Diffusion coefficient of an exclusion process with longer or concerted jumps

Each site of an infinite chain is empty (0) or holds a particle (1). Strings of adjacent sites change at these rates:
1101 ⇌ 1011: 4 both ways
1100 ⇌ 0011: 1/2 both ways
In equilibrium the sites are independent, and 0, 1 have probabilities 1/4, 3/4. Particles are conserved, so there is no gap: if nothing else is conserved, hydrodynamics predicts that a wave of small wave number k relaxes at the rate Dk². Bound the Green–Kubo coefficient D.

Bounds are rounded outwards (lower ones down, upper ones up). Percentages come from the printed bounds, and the one after “at least” is rounded down.

The density is 3/4, and the particle number's variance per site is χ = 3/16. By the Varadhan–Spohn formula, Dχ is the infimum of ΣPc(d + δG)². The sum is over the forward moves, of probability P, rate c and particle displacement d, and δG is the change in any weighted count G of local patterns. G = 0 gives Dχ ≤ (27/256)(4) + (9/256)(1/2)(16) = 45/64, so D ≤ 15/4.

Upper bounds. Let N count a pattern, with * for any site. Scaling one count optimally removes b²/A, where b = ΣPc·d·δG and A = ΣPc·δG². For G = N(1*11) − N(11*1), the flux Pc, in units of 1/131072, splits by (d, δG) as (1, 0): 48600, (1, 1): 6480, (1, 2): 216, (4, −2): 81, (4, −1): 702, (4, 0): 1521. The distinct gains from a pattern of up to 4 sites that contains no 0, alone or less its mirror image:
G | b | A | D ≤
N(1*11) | 27/2048 | 0.1656 | 3.745
N(1*11) − N(11*1) | 27/1024 | 0.06386 | 3.692

Lower bounds. Take other reversible rates a, of either sign, on the same moves, such that forward minus backward rates in a window equal h(window less its last site) − h(window less its first). Then ΣPa·δG = 0 for every G, and Cauchy–Schwarz gives Dχ ≥ (ΣPad)²/Σ(Pa²/c).
With each rule padded to 4 sites, take a = 1 for 1101→1011, 1 for 1100→0011. Then h = [*11] + [11*] − [111], where brackets test a pattern. So Dχ ≥ (63/256)²/(99/1024), and D ≥ 147/44.
With each rule padded to 8 sites, take a = 7 for 00110100→00101100, 7 for 00110101→00101101, 7 for 00110110→00101110, 8 for 00110111→00101111, 7 for 01110100→01101100, 7 for 01110101→01101101, 8 for 01110110→01101110, 9 for 01110111→01101111, 7 for 10110100→10101100, 7 for 10110101→10101101, 7 for 10110110→10101110, 8 for 10110111→10101111, 8 for 11110100→11101100, 8 for 11110101→11101101, 9 for 11110110→11101110, 10 for 11110111→11101111, 7 for 00110000→00001100, 7 for 00110001→00001101, 7 for 00110010→00001110, 8 for 00110011→00001111, 7 for 01110000→01001100, 7 for 01110001→01001101, 7 for 01110010→01001110, 8 for 01110011→01001111, 7 for 10110000→10001100, 7 for 10110001→10001101, 7 for 10110010→10001110, 8 for 10110011→10001111, 8 for 11110000→11001100, 8 for 11110001→11001101, 8 for 11110010→11001110, 9 for 11110011→11001111. Then h = 7[***11**] + [***1111] + 7[**11***] − 7[**111**] + [**1111*] − [**11111] − [*11**11] + [*111*11] + [*1111**] − [*11111*] − [11**11*] + [11*111*] + [1111***] − [11111**]. So Dχ ≥ (8433/4096)²/(6.697), and D ≥ 3.375.

Optimizing over all patterns, or all such rates, within a window:
sites | independent choices of a | D ≥ | D ≤ | seconds
2 | – | – | 3.750 | <0.01
3 | – | – | 3.750 | <0.01
4 | 1 | 3.340 | 3.692 | <0.01
5 | – | – | 3.666 | 0.01
6 | 1 | 3.340 | 3.642 | 0.1
7 | – | – | 3.623 | 0.2
8 | 2 | 3.375 | 3.607 | 1
10 | 4 | 3.416 | – | 1

So 3.416 ≤ D ≤ 3.607, a width of 5.3% of the upper bound. The uncorrelated estimate G = 0 is too high by at least 3.9%. With the same rates at other densities (a on 8 sites, G on 7):
density | bound from G = 0 | D ≥ | D ≤
1/4 | 1.750 | 1.690 | 1.698
1/2 | 3.000 | 2.780 | 2.853
9/10 | 3.960 | 3.666 | 3.924
27/28 | 3.995 | 3.857 | 3.990